Glauber dynamics of the hard-core gas on the honeycomb lattice with a site on every edge

Every site of the honeycomb lattice with a site on every edge (each corner site has 3 neighbours; each edge site has 2 neighbours) has a particle (●) or none (○). A configuration's weight has a factor 0 per bond with both ends occupied and 1/3 per particle on corner sites. At rate 1 each site is redrawn given the rest. Bound the generator's least nonzero decay rate Δ, for all large periodic systems whose sides are multiples of 6 cells.

All bounds and ranges are rounded outwards (lower limits down, upper ones up). The percentage width comes from the printed bounds.

Dobrushin's bound. A one-site difference between two coupled copies heals at rate 1. It spreads to a neighbour no faster than its influence, the total variation by which it changes that neighbour's law. So Δ ≥ 1 − Σ influence. Throughout, outside neighbours are treated as independent, even if shared or adjacent, which only adds cases. A site's law, as one neighbour (the partner) changes, with one row for each value of its odds:
other neighbours | odds ●:○ without the partner | P(●) if the partner is ●, ○ | influence
corner site:
●● | 0:1 | 0, 0 | 0
○○ | 1:3 | 0, 1/4 | 1/4
edge site:
● | 0:1 | 0, 0 | 0
○ | 1:1 | 0, 1/2 | 1/2
Here weighting corner and edge sites 19:11 multiplies each term by the neighbour's weight over the site's, and 1 − max((33/19)·1/2, (38/11)·1/4) gives Δ ≥ 5/38.

Pairs. Minus the generator is a sum H of projectors hₓ = 1 − (conditional average over site x), which commute unless adjacent, so H² ≥ H + Σ{h,h′} over bonds. Also {h,h′} ≥ −c(th + h′/t) for any t > 0, with c the two sites' maximal correlation given the rest. The largest distinct values:
their odds without each other | joint weights | c²
1:3, 1:1 | [[0,1], [3,3]] | 3²/(1·6·3·4) = 1/8
So c ≤ 0.3536. Then weighting corner and edge sites 11:9 multiplies each term by the neighbour's weight over the site's, and 1 − max((27/11)·0.3536, (22/9)·0.3536) gives Δ ≥ 0.132.

Clusters. A semidefinite program shares the products in H² among the bonds and the connected sets of k sites, so that each set's Σb{h,h′} + Σah is ≥ 0 for every boundary. Then Δ ≥ 1 − Σa, summed over the sets that contain a site.
k | shapes | boundary cases | Δ ≥ (each a constant) | Δ ≥ (each a depends on the neighbours) | unknowns in the latter | seconds
2 | 1 | 3 | 0.133 | 0.133 | 2 | 0.01
3 | 2 | 11 | 0.346 | 0.346 | 10 | 0.02
4 | 2 | 15 | 0.448 | 0.448 | 16 | 0.04
5 | 3 | 25 | 0.461 | 0.461 | 31 | 0.1
Without the positive products of non-neighbours, k = 5 gives 0.225.

Upper bound. Δ ≤ ⟨H²⟩/⟨H⟩ for any test function. Take Σεₓuₓ, with u = 1, 0 on ●, ○ and ε alternating in sign, of size 3:1 on corner and edge sites. With dₓ = hₓuₓ, the ratio is 1 + 2Σ_bonds Re(ε*ε′)⟨dd′⟩/Σ_sites |ε|²⟨d²⟩. Each average lies between its extremes over all boundary conditions of a surrounding patch:
patch | ⟨d²⟩ corner | ⟨d²⟩ edge | ⟨dd′⟩ | Δ ≤
5 sites (0.01 s) | 0.029 to 0.121 | 0.179 to 0.241 | 0.0127 to 0.0536 | 0.843
10 sites (0.02 s) | 0.0311 to 0.044 | 0.215 to 0.231 | 0.0136 to 0.0186 | 0.671
14 sites (0.03 s) | 0.0335 to 0.0419 | 0.224 to 0.23 | 0.0147 to 0.0186 | 0.634
20 sites (0.5 s) | 0.0335 to 0.0347 | 0.224 to 0.229 | 0.0153 to 0.0177 | 0.581
Per cell, the last is 1 + (−36·0.0153)/(18·0.0347 + 3·0.229). So 0.461 ≤ Δ ≤ 0.581, a width of 21% of the upper bound.